Ranking 4 shapes of H₇⁶⁺

Shape I: Sites 1–7 are fixed at (0,0,1), (0,1,1), (1,1,0), (1,1,1), (1,1,2), (1,2,0) and (2,1,1), in units of 3.5.
Shape II: Sites 1–7 are fixed at (0,0,0), (0,0,1), (0,1,0), (0,1,1), (1,0,0), (1,0,1) and (1,1,1), in units of 3.5.
Shape III: Sites 1–7 are fixed at (0,0,1), (0,1,1), (1,0,0), (1,1,0), (1,1,1), (2,0,1) and (2,1,1), in units of 3.5.
Shape IV: Sites 1–7 are fixed at (0,0,0), (0,1,0), (0,1,1), (1,0,0), (1,0,1), (1,1,1) and (1,1,2), in units of 3.5.
Each site holds a proton. An electron in ℝ³ has H = −½Δ − Σ Zᵢ/rᵢ in atomic units, Zᵢ being the 7 charges and rᵢ its distances to them. How do I, II, III and IV rank by the ground energy E, and by E + U with the nuclear repulsion U?

Bounds are rounded outwards (lower ones down, upper ones up). Differences and the percentage come from the printed bounds.

First, each one's point group, its repulsion, and the upper bound from an atomic orbital exp(−Zᵢrᵢ) on the best site:
I (C₂): U = 6/3.5 + 6/√24.5 + 4/√36.75 + 2/7 + 2/√61.25 + 1/√73.5 is in [4.24420, 4.24421]. Site 4 feels the potential 4/3.5 + 2/4.95 ≈ 1.55, and gives E ≤ −2.04.
II (C₃v): U = 9/3.5 + 9/√24.5 + 3/√36.75 is in [4.88457, 4.88458]. Site 2 feels the potential 3/3.5 + 3/4.95 ≈ 1.46, and gives E ≤ −1.95.
III (Cs): U = 6/3.5 + 7/√24.5 + 4/√36.75 + 2/7 + 2/√61.25 is in [4.32959, 4.32960]. Site 5 feels the potential 3/3.5 + 3/4.95 ≈ 1.46, and gives E ≤ −1.95.
IV (Cs): U = 7/3.5 + 8/√24.5 + 3/√36.75 + 2/√61.25 + 1/√73.5 is in [4.48330, 4.48331]. Site 6 feels the potential 3/3.5 + 2/4.95 + 1/6.06 ≈ 1.43, and gives E ≤ −1.92.

By Lieb's monotonicity theorem, E can't fall if none of the 21 distances shrinks.
E(II) ≤ E(III): sending II's sites 1–7 to III's 2, 5, 1, 4, 6, 7, 3 stretches R₁₅ from 3.5 to 7.83, R₁₆ from 4.95 to 7, R₃₄ from 3.5 to 6.06, R₃₅ from 4.95 to 7, R₃₆ from 6.06 to 7.83 and R₆₇ from 3.5 to 6.06.
E(II) ≤ E(IV): sending II's sites 1–7 to IV's 2, 3, 1, 4, 7, 6, 5 stretches R₁₅ from 3.5 to 7.83, R₂₄ from 3.5 to 6.06, R₃₅ from 4.95 to 8.57 and R₄₅ from 6.06 to 7.83.

Write E = −k²/2. Relative to −½Δ + k²/2, each k/rᵢ has the eigenvalue 1/n on the nth shell of Sturmians (hydrogen orbitals with exponent k) about its site. Raising these to 1/(N+1) past shell N can only strengthen the attraction, and dropping them only weaken it, so finite matrices enclose E (Birman–Schwinger). The table has these enclosures, and how many of the 6 pairs they order.
N | I | II | III | IV | by E | by E+U | time
2 | [−4.51, −0.93] | [−4.51, −1.03] | [−4.51, −0.93] | [−4.51, −0.96] | 0 | 0 | 0.2 s
4 | [−2.49, −1.51] | [−2.51, −1.75] | [−2.48, −1.51] | [−2.48, −1.57] | 0 | 0 | 0.2 s
6 | [−2.14, −1.92] | [−2.22, −2.09] | [−2.10, −1.89] | [−2.12, −1.91] | 0 | 4 | 0.4 s
8 | [−2.089, −2.031] | [−2.179, −2.140] | [−2.047, −1.991] | [−2.060, −2.004] | 3 | 6 | 1.3 s
10 | [−2.077, −2.048] | [−2.171, −2.152] | [−2.034, −2.006] | [−2.048, −2.021] | 4 | 6 | 4.4 s

N = 10 leaves open I/IV, III/IV in E. The ground state is invariant under its point group, and the same shells give a floor ρ under the second invariant level. So an invariant Gaussian trial function with variance σ² has Temple's E ≥ ⟨H⟩ − σ²/(ρ − ⟨H⟩).
I: 408 functions (32 s) give E ≤ ⟨H⟩ ≤ −2.065231 and σ² ≤ 2.56×10⁻⁵; with ρ = −1.82, E(I) ≥ −2.065231 − 2.56×10⁻⁵/0.245231 ≥ −2.06534.
III: 472 functions (35 s) give E ≤ ⟨H⟩ ≤ −2.022688 and σ² ≤ 2.79×10⁻⁵; with ρ = −1.85, E(III) ≥ −2.022688 − 2.79×10⁻⁵/0.172688 ≥ −2.02285.
IV: 472 functions (33 s) give E ≤ ⟨H⟩ ≤ −2.037287 and σ² ≤ 3.04×10⁻⁵; with ρ = −1.91, E(IV) ≥ −2.037287 − 3.04×10⁻⁵/0.127287 ≥ −2.03753.

With the best bounds above, the differences in E are I − II in [0.086, 0.106], IV − I in [0.02770, 0.02806] and III − IV in [0.01443, 0.01485]. So II < I < IV < III. The widest enclosure is 15% of the least difference between II and III, 0.12915. Despite a smaller U, I binds the electron better than III and I binds the electron better than IV. The single orbitals wrongly put I below II and III below IV. The differences in E + U are III − I in [0.12776, 0.12806], IV − III in [0.13885, 0.13929] and II − IV in [0.267, 0.287]. So I < III < IV < II.